A relativistic kinetic energy with a quadratic-plus-quartic potential in two dimensions

(a) A particle in two dimensions has H = √(p² + M²) + V with M = 2 and V = r⁴/4 + 2r² (ħ = c = 1). Enclose its lowest energy E₀.
(b) As in (a), with V = 2r⁴ + 2r².
(c) As in (a), with V = 4r⁴ + 2r².

Bounds are rounded outwards (lower ones down, upper ones up). Gaps and percentages come from the rounded numbers as printed.

(a) As e^(−t|p|) preserves positivity, Barta's |p| ≥ (|p|φ)/φ holds for φ > 0. On the Poisson kernel b(b² + r²)^(−3/2), and on its integral over b, |p| acts as −∂/∂b. By Cauchy–Schwarz, √(p² + M²) ≥ k|p| + M√(1 − k²) for 0 ≤ k ≤ 1.

φ = (1/4 + r²)^(−1/2) gives |p| ≥ (1/2)/(1/4 + r²). With k = 3/5 and U = V + (3/5)((1/2)/(1/4 + r²)),
  (4r² + 1)(U − 21/20) = r⁶ + 33r⁴/4 − 11r²/5 + 3/20 = (121/15)(r² − 3/22)² + r⁶ + 11r⁴/60 ≥ 0
so E₀ ≥ 21/20 + 8/5 = 53/20 = 2.65.

φ = (9/16 + r²)^(−3/2) gives |p| ≥ (3/2 − 4r²/3)/(9/16 + r²). With k = 3/5 and U = V + (3/5)((3/2 − 4r²/3)/(9/16 + r²)),
  (16r² + 9)(U − 11/8) = 4r⁶ + 137r⁴/4 − 84r²/5 + 81/40 = (r² − 1/4)²(4r² + 1169/45) + (1849/180)(r² − 17/86)² ≥ 0
so E₀ ≥ 11/8 + 8/5 = 119/40 > 2.97.

Upper bound. The state ψ = e^(−a²r²/2) has ⟨H⟩ ≤ √(a² + 4) + 1/(2a⁴) + 2/a², by concavity of the root. That is least near a = 1.88, and a = 2 gives E₀ ≤ 2√2 + 1/32 + 1/2 = 17/32 + 2√2 < 3.36.

So 2.97 ≤ E₀ ≤ 3.36, a gap of 30% of the height above M + min V (1.29). Numerically (uncertified) E₀ ≈ 3.287. On the same scale the lower bounds 2.65 and 2.97 miss it by 49% and 25%, and the upper by 5.7%.

(b) φ = (1/4 + r²)^(−1/2) gives |p| ≥ (1/2)/(1/4 + r²). With k = 3/5 and U = V + (3/5)((1/2)/(1/4 + r²)),
  (4r² + 1)(U − 53/50) = 8r⁶ + 10r⁴ − 56r²/25 + 7/50 = (r² − 1/10)²(8r² + 58/5) + 3/125 ≥ 0
so E₀ ≥ 53/50 + 8/5 = 133/50 = 2.66.

φ = (4/9 + r²)^(−3/2) gives |p| ≥ (4/3 − 3r²/2)/(4/9 + r²). With k = 3/5 and U = V + (3/5)((4/3 − 3r²/2)/(4/9 + r²)),
  (9r² + 4)(U − 36/25) = 18r⁶ + 26r⁴ − 653r²/50 + 36/25 = (r² − 1/5)²(18r² + 3359/120) + (125/24)(r² − 31/125)² ≥ 0
so E₀ ≥ 36/25 + 8/5 = 76/25 = 3.04.

Upper bound. The state ψ = e^(−a²r²/2) has ⟨H⟩ ≤ √(a² + 4) + 4/a⁴ + 2/a², by concavity of the root. That is least near a = 2.16, and a = 9/4 gives E₀ ≤ √145/4 + 1024/6561 + 32/81 < 3.57.

So 3.04 ≤ E₀ ≤ 3.57, a gap of 36% of the height above M + min V (1.47). Numerically (uncertified) E₀ ≈ 3.467. On the same scale the lower bounds 2.66 and 3.04 miss it by 55% and 29%, and the upper by 7.0%.

(c) φ = (1/4 + r²)^(−1/2) gives |p| ≥ (1/2)/(1/4 + r²). With k = 3/5 and U = V + (3/5)((1/2)/(1/4 + r²)),
  (4r² + 1)(U − 13/12) = 16r⁶ + 12r⁴ − 7r²/3 + 7/60 = (35/3)(r² − 1/10)² + 16r⁶ + r⁴/3 ≥ 0
so E₀ ≥ 13/12 + 8/5 = 161/60 > 2.68.

φ = (4/9 + r²)^(−3/2) gives |p| ≥ (4/3 − 3r²/2)/(4/9 + r²). With k = 3/5 and U = V + (3/5)((4/3 − 3r²/2)/(4/9 + r²)),
  (9r² + 4)(U − 3/2) = 36r⁶ + 34r⁴ − 68r²/5 + 6/5 = 36r²(r² − 1/6)² + 46(r² − 73/460)² + 191/4600 ≥ 0
so E₀ ≥ 3/2 + 8/5 = 31/10 = 3.1.

Upper bound. The state ψ = e^(−a²r²/2) has ⟨H⟩ ≤ √(a² + 4) + 8/a⁴ + 2/a², by concavity of the root. That is least near a = 2.35, and a = 7/3 gives E₀ ≤ √85/3 + 648/2401 + 18/49 < 3.72.

So 3.10 ≤ E₀ ≤ 3.72, a gap of 39% of the height above M + min V (1.60). Numerically (uncertified) E₀ ≈ 3.602. On the same scale the lower bounds 2.68 and 3.10 miss it by 58% and 31%, and the upper by 7.4%.